Binary alloy on the bcc lattice, with V₁, V₂, V₃, W₁ and W₂

The infinite bcc lattice consists of the integer points (x, y, z) with all three coordinates even or all odd, with metric R² = x² + y² + z². Each site has an occupation n = 0 or 1, and H = Σ V nᵢnⱼ + Σ W nᵢnⱼnₖ, counting each pair once, with couplings labelled by symmetry class. A solute atom has n = 1, and a host atom n = 0. W₁ acts on every image of the triangle (0,0,0), (2,0,0), (1,1,1) (12 per site). W₂ acts on every image of the triangle (0,0,0), (2,2,0), (1,1,1) (12 per site).

class | R² | example | pairs per site
1 | 3 | (0,0,0) to (1,1,1) | 4
2 | 4 | (0,0,0) to (2,0,0) | 3
3 | 8 | (0,0,0) to (2,2,0) | 6

Bound the least energy per site E₀ at each concentration θ from 0 to 1, for (V₁, V₂, V₃, W₁, W₂) = (10, −6, 5, 1, 2) and (10, −10, 9, −5, 5).

With spatial averages θ = ⟨n⟩, P = ⟨nᵢnⱼ⟩ and T = ⟨nᵢnⱼnₖ⟩, the energy per site is E = 4V₁P₁ + 3V₂P₂ + 6V₃P₃ + 12W₁T₁ + 12W₂T₂. An inequality that holds in every state of a small cluster can be averaged over all the cluster's symmetry images. That makes it a linear constraint on these moments in any configuration, periodic or not. Below, a, b, c, … are the values on a cluster's sites, in order, and brackets give the classes of their pairs. Coexisting domains of two structures attain the chord between their points (θ, E). Kanamori's method proves a chord to be E₀ by writing E minus the chord as a sum of nonnegative terms.

For (10, −6, 5, 1, 2), E = 40P₁ − 18P₂ + 30P₃ + 12T₁ + 24T₂. A search of periodic cells suggests these structures, with moments (θ, P₁, P₂, P₃, T₁, T₂):
I: the pure host; (0, 0, 0, 0, 0, 0); E = 0
II: solute atoms only where 2x + z ≡ 0 mod 5 (5-site cell, space group I4/m); (1/5, 0, 1/15, 0, 0, 0); E = −6/5
III: solute atoms only where z ≡ 0 mod 3 (3-site cell, C11b order); (1/3, 0, 2/9, 1/9, 0, 0); E = −2/3
IV: solute atoms only where x ≡ 0 mod 2 (2-site cell, B2 order); (1/2, 0, 1/2, 1/2, 0, 0); E = 6
V: host atoms only where z ≡ 0 mod 3 (3-site cell, C11b order); (2/3, 1/3, 5/9, 4/9, 2/9, 1/9); E = 22
VI: host atoms only where 2x + z ≡ 0 mod 5 (5-site cell, space group I4/m); (4/5, 3/5, 2/3, 3/5, 7/15, 2/5); E = 226/5
VII: the pure solute; (1, 1, 1, 1, 1, 1); E = 88

On the tetrahedron a (0,0,0), b (2,0,0), c (0,2,0), d (0,0,2) [ab, ac, ad in class 2; bc, bd, cd in 3], the integer N = b+c+d−a has ⟨N⟩ = 2θ and ⟨N²⟩ = 4θ − 6P₂ + 6P₃, so N(N−1) ≥ 0 gives L₁ = θ − 3P₂ + 3P₃ ≥ 0.
Chord I–II is exact, as E + 6θ = 6L₁ + 40P₁ + 12P₃ + 12T₁ + 24T₂ ≥ 0.
On the centred tetrahedron a (0,0,0), b (2,2,0), c (1,1,1), d (2,0,2), e (0,2,2) [ac, bc, cd, ce in 1; ab, ad, ae, bd, be, de in 3], N = a+b+c+d+e has ⟨N⟩ = 5θ and ⟨N²⟩ = 5θ + 8P₁ + 12P₃, so (N−1)(N−2) ≥ 0 gives L₂ = 1 − 5θ + 4P₁ + 6P₃ ≥ 0.
Chord II–III is exact, as E − (4θ − 2) = 6L₁ + 2L₂ + 32P₁ + 12T₁ + 24T₂ ≥ 0.
On the tetrahedron a (0,0,0), b (2,0,0), c (0,2,0), d (1,1,1) [ad in 1; ab, ac in 2; bc in 3; abd, acd in T₁; bcd in T₂], L₃ = ⟨a(1−b)(1−c)(1−d) + bc(1−a)(1−d)⟩ = θ − P₁ − 2P₂ + P₃ + 2T₁ − T₂ ≥ 0.
On the rhombus a (1,−1,−1), b (0,0,0), c (2,0,0), d (1,1,1) [ab, ac, bd, cd in 1; bc in 2; ad in 3; abc, bcd in T₁; abd, acd in T₂], ⟨abd(1−c) + acd(1−b) + 2(1−a)(1−b)(1−c)(1−d)⟩ = 2 − 8θ + 8P₁ + 2P₂ + 2P₃ − 4T₁ − 2T₂, so L₄ = 1 − 4θ + 4P₁ + P₂ + P₃ − 2T₁ − T₂ ≥ 0.
Chord III–IV is exact, as E − (40θ − 14) = 16L₃ + 14L₄ + 8T₁ + 54T₂ ≥ 0.
On (0,0,0), (2,2,0), (1,1,1) [ac, bc in 1; ab in 3; abc in T₂], L₅ = ⟨(1−a)(1−b)(1−c)⟩ = 1 − 3θ + 2P₁ + P₃ − T₂ ≥ 0.
On (0,0,0), (2,0,0), (1,1,1) [ac, bc in 1; ab in 2; abc in T₁], L₆ = ⟨(1−a)(1−b)(1−c)⟩ = 1 − 3θ + 2P₁ + P₂ − T₁ ≥ 0.
On the rhombus a (1,−1,−1), b (0,0,0), c (2,0,0), d (1,1,1) [ab, ac, bd, cd in 1; bc in 2; abc, bcd in T₁; abd, acd in T₂], ⟨2abcd + b(1−a)(1−c)(1−d) + c(1−a)(1−b)(1−d)⟩ = 2θ − 4P₁ − 2P₂ + 4T₁ + 2T₂, so L₇ = θ − 2P₁ − P₂ + 2T₁ + T₂ ≥ 0.
On a (0,0,0), b (2,0,0), c (0,2,0), d (1,1,1), e (0,0,2), add these lines, whose means follow the arrows:
  ad → P₁
  −(abd + acd + ade) → −3T₁
  bcd + bde + cde → 3T₂
Over 2⁵ states the least sum is 0, so L₈ = P₁ − 3T₁ + 3T₂ ≥ 0.
Chord IV–V is exact, as E − (96θ − 42) = 6L₃ + 24L₅ + 18L₆ + 24L₇ + 10L₈ ≥ 0.
On the sites of L₅, ⟨a(1−b)(1−c) + b(1−a)(1−c)⟩ = 2θ − 2P₁ − 2P₃ + 2T₂, so L₉ = θ − P₁ − P₃ + T₂ ≥ 0.
On the sites of L₁, N = b+c+d−a has ⟨N⟩ = 2θ and ⟨N²⟩ = 4θ − 6P₂ + 6P₃, so (N−1)(N−2) ≥ 0 gives L₁₀ = 1 − θ − 3P₂ + 3P₃ ≥ 0.
On the sites of L₂, N = a+b+c+d+e has ⟨N⟩ = 5θ and ⟨N²⟩ = 5θ + 8P₁ + 12P₃, so (N−3)(N−4) ≥ 0 gives L₁₁ = 6 − 15θ + 4P₁ + 6P₃ ≥ 0.
Chord V–VI is exact, as E − (174θ − 94) = 28L₃ + 44L₆ + 52L₉ + 2L₁₀ + 8L₁₁ ≥ 0.
On (0,0,0), (2,2,0) [in class 3], L₁₂ = ⟨(1−a)(1−b)⟩ = 1 − 2θ + P₃ ≥ 0.
Chord VI–VII is exact, as E − (214θ − 126) = 6L₃ + 76L₅ + 106L₉ + 2L₁₀ + 48L₁₂ ≥ 0.

The formation energies E − 88θ are −94/5 (II), −30 (III), −38 (IV), −110/3 (V) and −126/5 (VI). A linear program at fixed θ also bounds E₀, starting from the range that the one-site moment leaves each term alone (Fréchet's inequalities). The table gives its bound at the θ of II, III, IV, V and VI as larger clusters are admitted, and the worst gap there, relative to the 106/9 by which V beats a random arrangement with the same θ, which has E = 304/9.

θ | 1/5 | 1/3 | 1/2 | 2/3 | 4/5 | gap
each term alone (Fréchet) | −18/5 | −6 | −9 | 34/3 | 42 | 127%
plus L on ≤ 3 sites | −18/5 | −6 | 1 | 34/3 | 42 | 91%
plus L on ≤ 4 sites | −6/5 | −2/3 | 6 | 22 | 226/5 | 0
plus L on ≤ 5 sites | −6/5 | −2/3 | 6 | 22 | 226/5 | 0

For (10, −10, 9, −5, 5), E = 40P₁ − 30P₂ + 54P₃ − 60T₁ + 60T₂. The candidates are:
I: θ = 0, E = 0
II: θ = 1/5, E = −2
III: θ = 1/3, E = −2/3
VIII: solute atoms only at (1,1,−1), (0,0,0), (0,0,2), (1,1,3), (3,1,3), (0,0,6), with periods (0,2,0), (4,0,0), (1,1,7) (14-site cell, space group C2/m); (3/7, 1/7, 11/42, 5/42, 1/14, 1/42); E = 10/7
IX: solute atoms only where z ≡ 0, 1 mod 4 (4-site cell, B11 order); (1/2, 1/4, 1/3, 1/6, 1/6, 1/12); E = 4
X: host atoms only at (1,1,−1), (0,0,0), (0,0,2), (1,1,3), (3,1,3), (0,0,6), with periods (0,2,0), (4,0,0), (1,1,7) (14-site cell, space group C2/m); (4/7, 2/7, 17/42, 11/42, 4/21, 2/21); E = 54/7
V: θ = 2/3, E = 14
VI: θ = 4/5, E = 162/5
VII: θ = 1, E = 64

Chord I–II is exact, as E + 10θ = 10L₁ + 20L₈ + 20P₁ + 24P₃ ≥ 0.
Chord II–III is exact, as E − (10θ − 4) = 10L₁ + 4L₂ + 20L₈ + 4P₁ ≥ 0.
On the regular tetrahedron a (0,0,0), b (2,2,0), c (2,0,2), d (0,2,2) [all pairs in class 3], N = a+b+c+d has ⟨N⟩ = 4θ and ⟨N²⟩ = 4θ + 12P₃, so (N−1)(N−2) ≥ 0 gives L₁₃ = 1 − 4θ + 6P₃ ≥ 0.
On the centred tetrahedron a (0,0,0), b (2,2,0), c (1,1,1), d (2,0,2), e (0,2,2), add:
  −(a + b + c + d + e) → −5θ
  ac + bc + cd + ce → 4P₁
  ab + ad + ae + bd + be + de → 6P₃
  −(abc + acd + ace + bcd + bce + cde) → −6T₂
Over 2⁵ states the least sum is −1, so L₁₄ = 1 − 5θ + 4P₁ + 6P₃ − 6T₂ ≥ 0.
On a (−1,−1,−1), b (1,1,−1), c (0,0,0), d (2,0,0), e (0,2,0), f (1,−1,1), g (−1,1,1), k (0,0,2), add:
  a + c − 2(b + d + e + f + g + k) → −10θ
  ac + bd + be + df + eg + fk + gk → 7P₁
  −(cd + ce + ck) → −3P₂
  2(de + dk + ek) + bf + bg + fg → 9P₃
  bk + dg + ef − (ad + ae + ak) → 0, in a further class 4, with R² = 11
Over 2⁸ states the least sum is −3, so L₁₅ = 3 − 10θ + 7P₁ − 3P₂ + 9P₃ ≥ 0.
On a (1,1,−1), b (0,0,0), c (2,0,0), d (0,2,0), e (1,−1,1), f (−1,1,1), g (1,1,1), k (0,0,2), l (2,2,2), add:
  3g + 2b + l − (a + c + d + e + f + k) → 0
  ac + ad + ce + df + ek + fk + gl − (ab + be + bf + cg + dg + gk) − 2bg → −P₁
  −(bc + bd + bk) − 2(ag + eg + fg) → −9P₂
  2(ae + af + ef) + cd + ck + dk → 9P₃
  ak + cf + de − (al + el + fl) → 0, in class 4
  abg + bcg + bdg + beg + bfg + bgk → 6T₁
Over 2⁹ states the least sum is −1, so L₁₆ = 1 − P₁ − 9P₂ + 9P₃ + 6T₁ ≥ 0.
Chord III–VIII is not proved: E − (22θ − 209/26) = (343/13)L₈ + (3/26)L₁₃ + (45/13)L₁₄ + (11/26)L₁₅ + (83/26)L₁₆ + (21/13)T₂ ≥ 0 falls 1/26 short, at moments (5/13, 5/52, 11/52, 7/78, 5/156, 0) for which no structure was found.
On a (0,0,0), b (2,0,0), c (0,2,0), d (1,1,1), e (0,0,2) [ad, bd, cd, de in 1; ab, ac, ae in 2; bc, be, ce in 3], N = b+c+d+e−a has ⟨N⟩ = 3θ and ⟨N²⟩ = 5θ + 4P₁ − 6P₂ + 6P₃, so (N−1)(N−2) ≥ 0 gives L₁₇ = 1 − 2θ + 2P₁ − 3P₂ + 3P₃ ≥ 0.
Chord VIII–IX is exact, as E − (36θ − 14) = 20L₈ + 4L₁₃ + 10L₁₇ ≥ 0.
On the sites of L₁₃, N = a+b+c+d has ⟨N⟩ = 4θ and ⟨N²⟩ = 4θ + 12P₃, so (N−2)(N−3) ≥ 0 gives L₁₈ = 3 − 8θ + 6P₃ ≥ 0.
Chord IX–X is exact, as E − (52θ − 22) = 20L₈ + 10L₁₇ + 4L₁₈ ≥ 0.
On the sites of L₈, add:
  d → θ
  2ad − (bd + cd + de) → −P₁
  −(abd + acd + ade) → −3T₁
  bcd + bde + cde → 3T₂
Over 2⁵ states the least sum is 0, so L₁₉ = θ − P₁ − 3T₁ + 3T₂ ≥ 0.
On the sites of L₁₅, add:
  a + c − 3(b + d + e + f + g + k) → −16θ
  ac + bd + be + df + eg + fk + gk → 7P₁
  −(cd + ce + ck) → −3P₂
  2(de + dk + ek) + bf + bg + fg → 9P₃
  bk + dg + ef − (ad + ae + ak) → 0, in class 4
Over 2⁸ states the least sum is −6, so L₂₀ = 6 − 16θ + 7P₁ − 3P₂ + 9P₃ ≥ 0.
Chord X–V is exact, as E − (66θ − 30) = 16L₈ + 6L₁₀ + 4L₁₉ + 4L₂₀ ≥ 0.
Chord V–VI is exact, as E − (138θ − 78) = 44L₅ + 44L₉ + 10L₁₀ + 4L₁₁ + 20L₁₉ ≥ 0.
Chord VI–VII is exact, as E − (158θ − 94) = 60L₅ + 60L₉ + 10L₁₀ + 24L₁₂ + 20L₁₉ ≥ 0.
The formation energies E − 64θ are −74/5 (II), −22 (III), −26 (VIII), −28 (IX), −202/7 (X), −86/3 (V) and −94/5 (VI).

The searches whose results were kept took 0.9 s, with candidate clusters and inequalities already listed.